# Onsager's bound, improved by the squares of the random-phase approximation: 6 electrons in 4 orbitals of the azide ion

The azide ion (N₃⁻, SMILES [N-]=[N+]=[N-], with its heavy atoms numbered from the left). It lies along z. Bond lengths in Å: N1–N2, N2–N3 1.16. We keep 6 electrons in 4 localized RHF/6-31G orbitals, and freeze the other 16. Filled in the mean field: 1 = πy(N1–N2), 2 = πx(N2–N3), 3 = πy(N2–N3). Empty: 4 = πy*(N1–N2–N3).

H = Σ h_pq E_pq + ½ Σ (pq|rs) (E_pq E_rs − δ_qr E_ps), where E_pq = a†_p↑ a_q↑ + a†_p↓ a_q↓. It is defined by these rounded integrals, in millihartree, with h_pq = h_qp and (pq|rs) = (qp|rs) = (rs|pq). Any others are zero.
h11 = −2061, h22 = −2396, h33 = −2388, h44 = −1941, h13 = −260, h14 = 270, h34 = −2
(11|11) = 538, (11|22) = 323, (11|33) = 335, (11|44) = 468, (22|22) = 538, (22|33) = 495, (22|44) = 440, (33|33) = 538, (33|44) = 468, (44|44) = 522
(12|12) = 4, (13|13) = 37, (14|14) = 132, (23|23) = 22, (24|24) = 12, (34|34) = 132
(11|13) = 22, (11|14) = 62, (11|34) = −102, (22|13) = 21, (22|14) = −90, (22|34) = 51, (33|13) = 22, (33|14) = −102, (33|34) = 62, (44|13) = 34, (44|14) = −38, (44|34) = −38
(12|23) = 1, (12|24) = −5, (13|14) = −46, (13|34) = −46, (14|34) = −13, (23|24) = 5

Proved bounds are rounded outwards, the gaps between them come from the printed numbers, and a number after “at most” is rounded up. Means, estimates and other approximate numbers below are rounded one at a time, so a list of them can miss its exact total in the last digit, and one that shows as zero may just be small. The bounds and gains that are used to compare choices come from unrounded coefficients, so a proof with rounded ones can differ from them. Choices that are combined are tuned again together, so their gains do not simply add.

The aim is to bound the lowest energy E of 6 electrons from below, by writing H as nonnegative operators plus a one-electron operator. Write E12 for E_pq with p = 1 and q = 2, n1 = E11, T12 = E12 + E21 and |A|² = A†A.

## The repulsion as a sum of squares

Measure the densities from their mean-field values: δn1 = n1 − 2, δn2 = n2 − 2, δn3 = n3 − 2 and δn4 = n4. Let X_pq be δn_p for p = q and T_pq for p < q, and W = ½ Σ (pq|rs) X_pq X_rs, summed over p ≤ q and r ≤ s. Then H − W = Σ h_pq E_pq + J − S. Here J is the mean field's Hartree potential less its Hartree energy, and S = ½ Σ (pr|rq) E_pq is the self-interaction:
J = −7840 + 2392 n1 + 2712 n2 + 2736 n3 + 2752 n4 + 130 T13 − 260 T14 + 22 T34
S = 355.5 n1 + 288 n2 + 364.5 n3 + 399 n4 + 16 T13 − 13.5 T14 − 8.5 T34

Completing the square in each X in turn (a Cholesky factorization) writes W as a sum of squares of Hermitian operators, whose weights are all positive: δn1 269, δn2 172, δn3 39, δn4 10, T12 2.0, T13 15, T14 3.9, T23 11, T24 2.0, T34 2.4. Dropping W, as Onsager did, leaves
H ≥ −7840 − 24.5 n1 + 28 n2 − 16.5 n3 + 412 n4 − 146 T13 + 23.5 T14 + 28.5 T34
A one-electron operator is least when the lowest eigenvectors of its matrix are filled with two electrons each. Its eigenvalues, rounded down, are −168.9, 28, 125.4 and 414.3, so E ≥ −7840 − 2·168.9 + 2·28 + 2·125.4 = −7871. Here and below, weights and slacks are shown rounded, but the weights' signs and the bounds on the eigenvalues were checked in exact arithmetic.

## A trial state

H is small enough to diagonalize numerically, so we use the ground state and its energy to choose a short trial state, allowing up to seven configurations and 26 determinants in all. For an upper bound, mix these configurations, where |↑2↓2⟩ means a†_1↑ a†_2↑ a†_2↓ a†_3↓ a†_4↑ a†_4↓ acting on the vacuum, and so on:
φ1 = |2220⟩
φ2 = |0222⟩
φ3 = |2202⟩
φ4 = |↑2↓2⟩ − |↓2↑2⟩
φ5 = |↑22↓⟩ − |↓22↑⟩
The determinant |2220⟩ has the energy −2·2061 − 2·2396 − 2·2388 + 538 + 538 + 538 + 4·323 + 4·335 + 4·495 − 2·4 − 2·37 − 2·22 = −7590. By the Slater–Condon rules, the lower triangle of ⟨φi|H + 7590|φj⟩ is
φ1: 0
φ2: 132, 1018
φ3: 132, 37, 1020
φ4: 26, −232, −232, 1706
φ5: −2, −202, 92, −218, 1158
Take ψ = 100 φ1 − 14 φ2 − 13 φ3 − 5 φ4 − 2 φ5. Then ⟨ψ|H + 7590|ψ⟩ = −378870 and ⟨ψ|ψ⟩ = 10423, so E ≤ −7590 − 378870/10423 ≤ −7626.3.

## Where the slack is

Dropping W treats every X as if it could stay at zero. But in |2220⟩ a transition density T_ia, from an orbital i to an emptier orbital a, has ⟨T_ia²⟩ = n_i − n_a, so the loss should be near ½ Σ (n_i − n_a)(ia|ia) = 132 + 12 + 132 = 276. The bounds are in fact about 244.7 apart, of which ⟨W⟩ in ψ is 214.1, and 30.6 is the one-electron operator's mean in ψ above its minimum.

## Squares that nearly vanish on the ground state

The de-excitation E_ia gives zero on the mean-field state, so a square built around it wastes little. With a little T_ia added, w E_ia + c T_ia = (w + c) E_ia + c E_ai has the form of an annihilation operator of the random-phase approximation. For any C = Σ c_pq X_pq and w > 0,
|w E_ia + C|²/w = w E_ai E_ia + ½ (T_ia C + C T_ia) + C²/w + ½ [E_ai − E_ia, C].
The two middle terms come out of W. The commutator is a one-electron operator, by [E_pq, E_rs] = δ_qr E_ps − δ_ps E_rq. The first term has to be paid for by the gap between the two orbitals' levels, which are the coefficients of n_i and n_a in the bound on H above. The operator E_ai E_ia is at most 2, and vanishes if a is empty or i is full, so for any split w = u + v with u, v ≥ 0,
2u (2 − n_i) + 2v n_a − w E_ai E_ia ≥ 0.
Subtracting this from H raises level i by 2u and lowers level a by 2v. For an estimate take C = c T_ia alone. It uses up the term ½ K T_ia² of W, where K = (ia|ia), when c + c²/w = K/2, and its commutator c (n_a − n_i) then gains c for each electron that i has more than a. The levels meet when 2w + 2c reaches their gap Δ, which gives c = KΔ/(2K + 2Δ).

| excitation i → a | K | Δ | c | w | estimated gain |
| --- | --- | --- | --- | --- | --- |
| 1 → 4 | 132 | 436.5 | 50.7 | 168 | 101 |
| 2 → 4 | 12 | 384 | 6 | 186 | 12 |
| 3 → 4 | 132 | 428.5 | 50.5 | 164 | 101 |

Excitations that share an orbital have to share its distance from the Fermi level, so begin with the best set that share none, leaving out any that gains under a tenth as much as the largest. That is 1 → 4 alone, for an estimated gain of 101. Once T_ia² is used up, W can stay positive only if its other terms with T_ia go too. So each further X_pq enters C with about (ia|pq)/(1 + 2c/w), less whatever any other squares already take of that coupling. Since all the levels have to fit around one Fermi level, we take w and its split into u and v from a numerical optimization of every coefficient, and then tune them to suit this rule for C.

For 1 → 4 take u = 100 and v = 0:
400 − 200 n1 − 100 E41E14 ≥ 0
|100 E14 + C14|²/100 ≥ 0, with C14 = 45.3 T14 + 32 δn1 − 47 δn2 − 53 δn3 − 20 δn4 − 24 T13 − 7 T34
½ [E41 − E14, C14] = −45.3 n1 + 45.3 n4 + 3.5 T13 + 26 T14 − 12 T34

Subtract all these nonnegative operators from H. An exact Cholesky factorization confirms that what remains of W is still a sum of squares. Its terms in the T_ia² are roughly
0.18 T14² + 6.0 T24² + 66 T34²
Dropping it leaves
H ≥ −8240 + 220.8 n1 + 28 n2 − 16.5 n3 + 366.7 n4 − 149.5 T13 − 2.5 T14 + 40.5 T34
Its eigenvalues, rounded down, are −91.5, 28, 288.1 and 374.2, so E ≥ −8240 − 2·91.5 + 2·28 + 2·288.1 = −7790.8.

The lower bound is at most 164.5 below the upper bound. Evaluating each nonnegative part in ψ shows where that slack lies.

| part | slack |
| --- | --- |
| the bound on E41E14 | 4.2 |
| the square for 1 → 4 | 16.5 |
| what remains of W | 115.4 |
| the one-electron part | 28.2 |
| rounding of the total and of the rows above | 0.2 |

## What to add next

- A square for another excitation takes its exchange integral out of W, but competes for the same gaps.
- The bound on E_ai E_ia is loose when both electrons have moved from i to a. Squares of pair operators can put that slack to use. A plain square leaves a loss of K − 2c = K²/(K + Δ), which is roughly twice the pair's true correlation energy, so they should win back about half of that.
- Any sum q of the δn is an integer, so q(q + 1) ≥ 0 and q(q − 1) ≥ 0. Subtracting a multiple of the first spends some of W to lower those orbitals' levels, and of the second to raise them, which can leave more room for u and v.
- A leftover term in T_ia lets the one-electron part mix i and a without paying any repulsion. Centring the squares on another density adds that density's potential, which can cancel the term.

With every coefficient optimized numerically, the inequalities used so far would give about −7789.2. The table has a selection of candidates. The last column is how much each candidate would add to that, optimized in the same way (computed, not proved).

| candidate | evidence | gain |
| --- | --- | --- |
| a square for 2 → 4 | what remains of W's T24² term is 12 in ψ, and level 4 is now 339 above level 2 | 14.5 |
| a square for 3 → 4 | what remains of W's T34² term is 96 in ψ, and level 4 is now 383 above level 3 | 89.8 |
| pair squares for 1 → 4 | ½ K²/(K + Δ) ≈ 15.3 | 7.3 |
| a downward shift of levels 1 and 4 | now at 221 and 367 | 0.0 |
| an upward shift of levels 1 and 4 | now at 221 and 367 | 0.6 |
| new centres | T34 has the coefficient 41, and level 4 is now 383 above level 3 | 16.6 |

Go through the best candidates in order of gain, keeping each that still adds enough to those already kept, up to three now and two more in a second and last round. What counts as enough is set afresh in each round, from its best gain and the distance to the upper bound. Take a square for 3 → 4, for a bound of about −7699.4.

After that the others would add: a square for 2 → 4, 11.6; pair squares for 1 → 4, 6.6; a downward shift of levels 1 and 4, 0.0; an upward shift of levels 1 and 4, 2.6; new centres, 5.8.

Take a square for 2 → 4 as well, for a bound of about −7687.8.

## The improved proof

Start again from Onsager's form of H, with new weights and with operators D in place of the C. The weights are found as before, and the D follow the same rule as the C. With that rule and the rounding, the proof can fall short of the optimized bound.

For 1 → 4 take u = 76 and v = 0:
304 − 152 n1 − 76 E41E14 ≥ 0
|76 E14 + D14|²/76 ≥ 0, with D14 = 42.2 T14 + 28 δn1 − 42 δn2 − 47 δn3 − 19 δn4 − 23 T13 − 3.1 T34
½ [E41 − E14, D14] = −42.2 n1 + 42.2 n4 + 1.55 T13 + 23.5 T14 − 11.5 T34

For 3 → 4 take u = 75 and v = 0:
300 − 150 n3 − 75 E43E34 ≥ 0
|75 E34 + D34|²/75 ≥ 0, with D34 = 42.1 T34 − 47 δn1 + 22 δn2 + 27 δn3 − 19 δn4 − 23 T13 − 3 T14
½ [E43 − E34, D34] = −42.1 n3 + 42.1 n4 + 1.5 T13 − 11.5 T14 + 23 T34

For 2 → 4 take u = 140 and v = 0:
560 − 280 n2 − 140 E42E24 ≥ 0
|140 E24 + D24|²/140 ≥ 0, with D24 = 5.7 T24 − 5 T12 + 5 T23
½ [E42 − E24, D24] = −5.7 n2 + 5.7 n4 − 2.5 T14 + 2.5 T34

Subtract all these nonnegative operators from H. An exact Cholesky factorization confirms that what remains of W is still a sum of squares. Its terms in the T_ia² are roughly
0.25 T14² + 0.068 T24² + 0.14 T34²
Dropping it leaves
H ≥ −9004 + 169.7 n1 + 313.7 n2 + 175.6 n3 + 322 n4 − 149.05 T13 + 14 T14 + 14.5 T34
Its eigenvalues, rounded down, are 22.2, 313.7, 321.5 and 323.5, so E ≥ −9004 + 2·22.2 + 2·313.7 + 2·321.5 = −7689.2.

The lower bound is at most 62.9 below the upper bound. Evaluating each nonnegative part in ψ shows where that slack lies.

| part | slack |
| --- | --- |
| the bound on E41E14 | 3.2 |
| the square for 1 → 4 | 22.1 |
| the bound on E43E34 | 2.8 |
| the square for 3 → 4 | 22.4 |
| the bound on E42E24 | 0.0 |
| the square for 2 → 4 | 0.5 |
| what remains of W | 5.3 |
| the one-electron part | 6.5 |
| rounding of the total and of the rows above | 0.1 |

## Result

So −7689.2 ≤ E ≤ −7626.3 is proved for this Hamiltonian. The window is 62.9 millihartree wide, against the 36.3 by which the upper bound lies below the mean-field determinant. Diagonalizing in floating point gives E ≈ −7626.7, which isn't part of the proof.

# The same method for one C–S σ bond and four lone pairs of methanesulfenic acid

Methanesulfenic acid (CH₄OS, SMILES CSO). Bond lengths in Å: C–S 1.82. We keep 10 electrons in 6 localized RHF/cc-pVDZ orbitals, and freeze the other 24. Filled in the mean field: 1 = sp(O), 2 = σ(C–S), 3 = sp(S), 4 = p(O), 5 = p(S). Empty: 6 = σ*(C–S). The exchange integrals (pq|pq) listed below are rounded up, to keep the repulsion positive.

H = Σ h_pq E_pq + ½ Σ (pq|rs) (E_pq E_rs − δ_qr E_ps), where E_pq = a†_p↑ a_q↑ + a†_p↓ a_q↓. It is defined by these rounded integrals, in units of 10 millihartree, with h_pq = h_qp and (pq|rs) = (qp|rs) = (rs|pq). Any others are zero.
h11 = −450, h22 = −379, h33 = −385, h44 = −418, h55 = −354, h66 = −300, h13 = 3, h14 = −1, h15 = 6, h16 = −2, h23 = −23, h24 = −8, h25 = 1, h26 = 40, h34 = 4, h35 = 2, h36 = 8, h45 = −1, h46 = −9
(11|11) = 89, (11|22) = 24, (11|33) = 24, (11|44) = 70, (11|55) = 26, (11|66) = 25, (22|22) = 62, (22|33) = 36, (22|44) = 26, (22|55) = 39, (22|66) = 52, (33|33) = 58, (33|44) = 26, (33|55) = 47, (33|66) = 37, (44|44) = 75, (44|55) = 28, (44|66) = 27, (55|55) = 48, (55|66) = 37, (66|66) = 50
(12|12) = 1, (13|13) = 1, (14|14) = 10, (16|16) = 1, (23|23) = 2, (24|24) = 1, (25|25) = 3, (26|26) = 13, (35|35) = 10, (36|36) = 5, (46|46) = 2, (56|56) = 3
(11|12) = 1, (11|24) = 1, (11|26) = −3, (11|35) = −1, (11|46) = 6, (22|12) = −1, (22|14) = 1, (22|16) = 1, (22|23) = 4, (22|24) = −1, (22|26) = 2, (22|36) = −6, (22|46) = −2, (33|26) = −9, (33|36) = 3, (33|46) = −1, (44|24) = 1, (44|26) = −3, (44|46) = 6, (55|13) = −1, (55|23) = 2, (55|26) = −8, (55|36) = −1, (55|46) = −1, (66|14) = 1, (66|23) = 2, (66|24) = −1, (66|26) = 4, (66|36) = −4, (66|46) = −2
(14|16) = 1, (23|26) = −1, (23|36) = −2, (24|26) = −1, (25|35) = 2, (25|56) = −2, (26|36) = −1, (26|46) = −1, (35|56) = −2

The aim is to bound the lowest energy E of 10 electrons from below, by writing H as nonnegative operators plus a one-electron operator.

## The repulsion as a sum of squares

Measure the densities from their mean-field values: δn1 = n1 − 2, δn2 = n2 − 2, δn3 = n3 − 2, δn4 = n4 − 2, δn5 = n5 − 2 and δn6 = n6. Then H − W = Σ h_pq E_pq + J − S.
J = −2048 + 466 n1 + 374 n2 + 382 n3 + 450 n4 + 376 n5 + 356 n6 − 2 T13 + 2 T14 + 2 T16 + 12 T23 + 2 T24 − 42 T26 − 2 T35 − 8 T36 + 16 T46
S = 51 n1 + 41 n2 + 38 n3 + 44 n4 + 32 n5 + 37 n6 + 2.5 T23 − 0.5 T24 + T26 − 2 T36 + 2 T46

Completing the square in each X in turn (a Cholesky factorization) writes W as a sum of squares of Hermitian operators, whose weights are all positive: δn1 45, δn2 28, δn3 18, δn4 9.4, δn5 3.6, δn6 2.5, T12 0.41, T13 0.43, T14 5.0, T16 0.36, T23 0.58, T24 0.46, T25 1.5, T26 2.5, T35 4.3, T36 1.0, T46 0.45, T56 0.81. Dropping W, as Onsager did, leaves
H ≥ −2048 − 35 n1 − 46 n2 − 41 n3 − 12 n4 − 10 n5 + 19 n6 + T13 + T14 + 6 T15 − 13.5 T23 − 5.5 T24 + T25 − 3 T26 + 4 T34 + 2 T36 − T45 + 5 T46
Its eigenvalues, rounded down, are −57.34, −36.49, −31.95, −11.14, −8.33 and 20.21, so E ≥ −2048 − 2·57.34 − 2·36.49 − 2·31.95 − 2·11.14 − 2·8.33 = −2338.5.

## A trial state

H is small enough to diagonalize numerically, so we use the ground state and its energy to choose a short trial state, allowing up to seven configurations and 26 determinants in all. For an upper bound, mix these configurations, where |2↑↓222⟩ means a†_1↑ a†_1↓ a†_2↑ a†_3↓ a†_4↑ a†_4↓ a†_5↑ a†_5↓ a†_6↑ a†_6↓ acting on the vacuum, and so on:
φ1 = |222220⟩
φ2 = |202222⟩
φ3 = |220222⟩
φ4 = |2↑↓222⟩ − |2↓↑222⟩
φ5 = |222202⟩
φ6 = |2↑2↓22⟩ − |2↓2↑22⟩
φ7 = |222↑2↓⟩ − |222↓2↑⟩
The determinant |222220⟩ has the energy −2·450 − 2·379 − 2·385 − 2·418 − 2·354 + 89 + 62 + 58 + 75 + 48 + 4·24 + 4·24 + 4·70 + 4·26 + 4·36 + 4·26 + 4·39 + 4·26 + 4·47 + 4·28 − 2·1 − 2·1 − 2·10 − 2·2 − 2·1 − 2·3 − 2·10 = −2312. By the Slater–Condon rules, the lower triangle of ⟨φi|H + 2312|φj⟩ is
φ1: 0
φ2: 13, 142
φ3: 5, 2, 182
φ4: 2, −32, −24, 280
φ5: 3, 3, 10, −4, 98
φ6: 2, −12, 0, −8, 0, 252
φ7: 2, 2, 0, 0, 0, −14, 126
Take ψ = 100 φ1 − 10 φ2 − 3 φ3 − 2 φ4 − 3 φ5 − φ6 − 2 φ7. Then ⟨ψ|H + 2312|ψ⟩ = −15588 and ⟨ψ|ψ⟩ = 10136, so E ≤ −2312 − 15588/10136 ≤ −2313.53.

## Where the slack is

Dropping W treats every X as if it could stay at zero. But in |222220⟩ a transition density T_ia, from an orbital i to an emptier orbital a, has ⟨T_ia²⟩ = n_i − n_a, so the loss should be near ½ Σ (n_i − n_a)(ia|ia) = 1 + 13 + 5 + 2 + 3 = 24. The bounds are in fact about 24.97 apart, of which ⟨W⟩ in ψ is 21.44, and 3.53 is the one-electron operator's mean in ψ above its minimum.

## Squares that nearly vanish on the ground state

| excitation i → a | K | Δ | c | w | estimated gain |
| --- | --- | --- | --- | --- | --- |
| 1 → 6 | 1 | 54 | 0.5 | 26.5 | 1.0 |
| 2 → 6 | 13 | 65 | 5.4 | 27.1 | 10.8 |
| 3 → 6 | 5 | 60 | 2.3 | 27.7 | 4.6 |
| 4 → 6 | 2 | 31 | 0.94 | 14.6 | 1.9 |
| 5 → 6 | 3 | 29 | 1.36 | 13.1 | 2.7 |

Excitations that share an orbital have to share its distance from the Fermi level, so begin with the best set that share none, leaving out any that gains under a tenth as much as the largest. That is 2 → 6 alone, for an estimated gain of 10.8. Once T_ia² is used up, W can stay positive only if its other terms with T_ia go too. So each further X_pq enters C with about (ia|pq)/(1 + 2c/w), less whatever any other squares already take of that coupling.

For 2 → 6 take u = 14 and v = 0:
56 − 28 n2 − 14 E62E26 ≥ 0
|14 E26 + C26|²/14 ≥ 0, with C26 = 4.83 T26 − 1.8 δn1 + 1.2 δn2 − 5.3 δn3 − 1.8 δn4 − 4.7 δn5 + 2.4 δn6 − 0.6 T23 − 0.6 T24 − 0.6 T36 − 0.6 T46
½ [E62 − E26, C26] = −4.83 n2 + 4.83 n6 + 0.3 T23 + 0.3 T24 − 0.6 T26 − 0.3 T36 − 0.3 T46

Subtract all these nonnegative operators from H. An exact Cholesky factorization confirms that what remains of W is still a sum of squares. Its terms in the T_ia² are roughly
0.50 T16² + 0.0037 T26² + 2.5 T36² + 0.97 T46² + 1.5 T56²
Dropping it leaves
H ≥ −2104 − 35 n1 − 13.17 n2 − 41 n3 − 12 n4 − 10 n5 + 14.17 n6 + T13 + T14 + 6 T15 − 13.8 T23 − 5.8 T24 + T25 − 2.4 T26 + 4 T34 + 2.3 T36 − T45 + 5.3 T46
Its eigenvalues, rounded down, are −46.84, −36.38, −17.14, −8.86, −3.91 and 16.09, so E ≥ −2104 − 2·46.84 − 2·36.38 − 2·17.14 − 2·8.86 − 2·3.91 = −2330.26.

The lower bound is at most 16.73 below the upper bound.

| part | slack |
| --- | --- |
| the bound on E62E26 | 0.29 |
| the square for 2 → 6 | 1.27 |
| what remains of W | 11.05 |
| the one-electron part | 4.11 |
| rounding of the total and of the rows above | 0.01 |

## What to add next

With every coefficient optimized numerically, the inequalities used so far would give about −2330.04. The table has a selection of candidates. The last column is how much each candidate would add to that, optimized in the same way (computed, not proved).

| candidate | evidence | gain |
| --- | --- | --- |
| a square for 1 → 6 | what remains of W's T16² term is 1.0 in ψ, and level 6 is now 49.2 above level 1 | 1.72 |
| a square for 3 → 6 | what remains of W's T36² term is 4.6 in ψ, and level 6 is now 55.2 above level 3 | 5.06 |
| a square for 4 → 6 | what remains of W's T46² term is 1.9 in ψ, and level 6 is now 26.2 above level 4 | 3.96 |
| a square for 5 → 6 | what remains of W's T56² term is 2.8 in ψ, and level 6 is now 24.2 above level 5 | 2.71 |
| pair squares for 2 → 6 | ½ K²/(K + Δ) ≈ 1.08 | 1.09 |
| an upward shift of levels 2 and 6 | now at −13.2 and 14.2 | 0.54 |
| a downward shift of level 5 | now at −10.0 | 0.01 |
| new centres | T46 has the coefficient 5.3, and level 6 is now 26.2 above level 4 | 2.99 |

Take a square for 3 → 6, a square for 4 → 6 and new centres, for a bound of about −2319.98.

After that the others would add: a square for 1 → 6, 1.00; a square for 5 → 6, 2.46; pair squares for 2 → 6, 0.99; an upward shift of levels 2 and 6, 0.23; a downward shift of level 5, 0.00.

Take a square for 5 → 6 and a square for 1 → 6 as well, for a bound of about −2316.54.

## The improved proof

Start again from Onsager's form of H, with new weights and with operators D in place of the C.

For 2 → 6 take u = 18.1 and v = 0:
72.4 − 36.2 n2 − 18.1 E62E26 ≥ 0
|18.1 E26 + D26|²/18.1 ≥ 0, with D26 = 5.06 T26 − 1.8 δn1 + 1.1 δn2 − 5.7 δn3 − 1.8 δn4 − 5.2 δn5 + 2.4 δn6 − 0.7 T23 − 0.6 T24 − 0.4 T36 − 0.51 T46
½ [E62 − E26, D26] = −5.06 n2 + 5.06 n6 + 0.2 T23 + 0.255 T24 − 0.65 T26 − 0.35 T36 − 0.3 T46

For 3 → 6 take u = 12.7 and v = 0:
50.8 − 25.4 n3 − 12.7 E63E36 ≥ 0
|12.7 E36 + D36|²/12.7 ≥ 0, with D36 = 2.13 T36 − 0.1 δn1 − 4.5 δn2 + 2.1 δn3 − 0.1 δn4 − 0.9 δn5 − 2.9 δn6 − 1.5 T23 − 0.28 T26 − 0.01 T46
½ [E63 − E36, D36] = −2.13 n3 + 2.13 n6 + 0.14 T23 − 0.75 T26 + 0.005 T34 + 2.5 T36

For 4 → 6 take u = 5.9 and v = 0:
23.6 − 11.8 n4 − 5.9 E64E46 ≥ 0
|5.9 E46 + D46|²/5.9 ≥ 0, with D46 = 0.85 T46 + 4.6 δn1 − 1.5 δn2 − δn3 + 4.6 δn4 − δn5 − 1.4 δn6 − 0.16 T26 − 0.01 T36
½ [E64 − E46, D46] = −0.85 n4 + 0.85 n6 + 0.08 T24 + 0.005 T34 + 3 T46

For 5 → 6 take u = 8.2 and v = 0:
32.8 − 16.4 n5 − 8.2 E65E56 ≥ 0
|8.2 E56 + D56|²/8.2 ≥ 0, with D56 = 1.29 T56 − 1.5 T25 − 1.5 T35
½ [E65 − E56, D56] = −1.29 n5 + 1.29 n6 − 0.75 T26 − 0.75 T36

For 1 → 6 take u = 15.5 and v = 0:
62 − 31 n1 − 15.5 E61E16 ≥ 0
|15.5 E16 + D16|²/15.5 ≥ 0, with D16 = 0.48 T16 + 0.9 δn2 + 0.9 T14
½ [E61 − E16, D16] = −0.48 n1 + 0.48 n6 + 0.45 T46

To recentre, replace each X by X − x in the D and in what remains of W, and each E_ia in its square by E_ia − x_ia/2. These squares stay nonnegative, and the commutators don't change. The x are tuned numerically along with the weights, and x_ia tends to have the opposite sign to the leftover coefficient of T_ia:
−0.04 for δn2, −0.02 for δn3, −0.02 for δn4, −0.02 for δn5, 0.12 for δn6, −0.02 for T12, 0.06 for T23, 0.12 for T24, −0.06 for T25, 0.02 for T26, 0.04 for T35, −0.02 for T36, −0.18 for T46
The old squares minus the new ones is linear in the X, and joins the one-electron part. It is Σ (pq|rs) x_pq (X_rs − ½ x_rs) + ½ Σ w x_ia (T_ia − ½ x_ia). That comes to
−1.15867 − 1.44 n1 + 2.4 n2 + 0.32 n3 − 1.4 n4 + 0.58 n5 + 2.42 n6 + 0.02 T12 + 0.02 T13 + 0.08 T14 − 0.04 T16 + 0.18 T23 − 0.1 T25 + 1.261 T26 + 0.28 T35 − 0.647 T36 − 1.151 T46 + 0.04 T56

Subtract all these nonnegative operators from H. An exact Cholesky factorization confirms that what remains of W is still a sum of squares. Its terms in the T_ia² are roughly
0.0051 T16² + 0.015 T26² + 0.0039 T36² + 0.013 T46² + 0.0071 T56²
Dropping it leaves
H ≥ −2290.75867 − 4.96 n1 − 2.34 n2 − 13.15 n3 − 0.75 n4 + 8.27 n5 + 11.61 n6 + 0.02 T12 + 1.02 T13 + 1.08 T14 + 6 T15 − 0.04 T16 − 13.66 T23 − 5.835 T24 + 0.9 T25 + 0.411 T26 + 3.99 T34 + 0.28 T35 − 0.047 T36 − T45 + 0.699 T46 + 0.04 T56
Its eigenvalues, rounded down, are −22.49, −7.6, −4.75, 10.27, 11.57 and 11.65, so E ≥ −2290.75867 − 2·22.49 − 2·7.6 − 2·4.75 + 2·10.27 + 2·11.57 = −2316.75867.

The lower bound is at most 3.23 below the upper bound.

| part | slack |
| --- | --- |
| the bound on E62E26 | 0.38 |
| the square for 2 → 6 | 0.87 |
| the bound on E63E36 | 0.03 |
| the square for 3 → 6 | 0.48 |
| the bound on E64E46 | 0.00 |
| the square for 4 → 6 | 0.36 |
| the bound on E65E56 | 0.01 |
| the square for 5 → 6 | 0.25 |
| the bound on E61E16 | 0.00 |
| the square for 1 → 6 | 0.03 |
| what remains of W | 0.50 |
| the one-electron part | 0.29 |
| rounding of the total and of the rows above | 0.03 |

## Result

So, rounding outwards, −2316.76 ≤ E ≤ −2313.53 is proved for this Hamiltonian. The window is 3.23 wide (about 32 millihartree), against the 1.53 by which the upper bound lies below the mean-field determinant. Diagonalizing in floating point gives E ≈ −2313.60, which isn't part of the proof.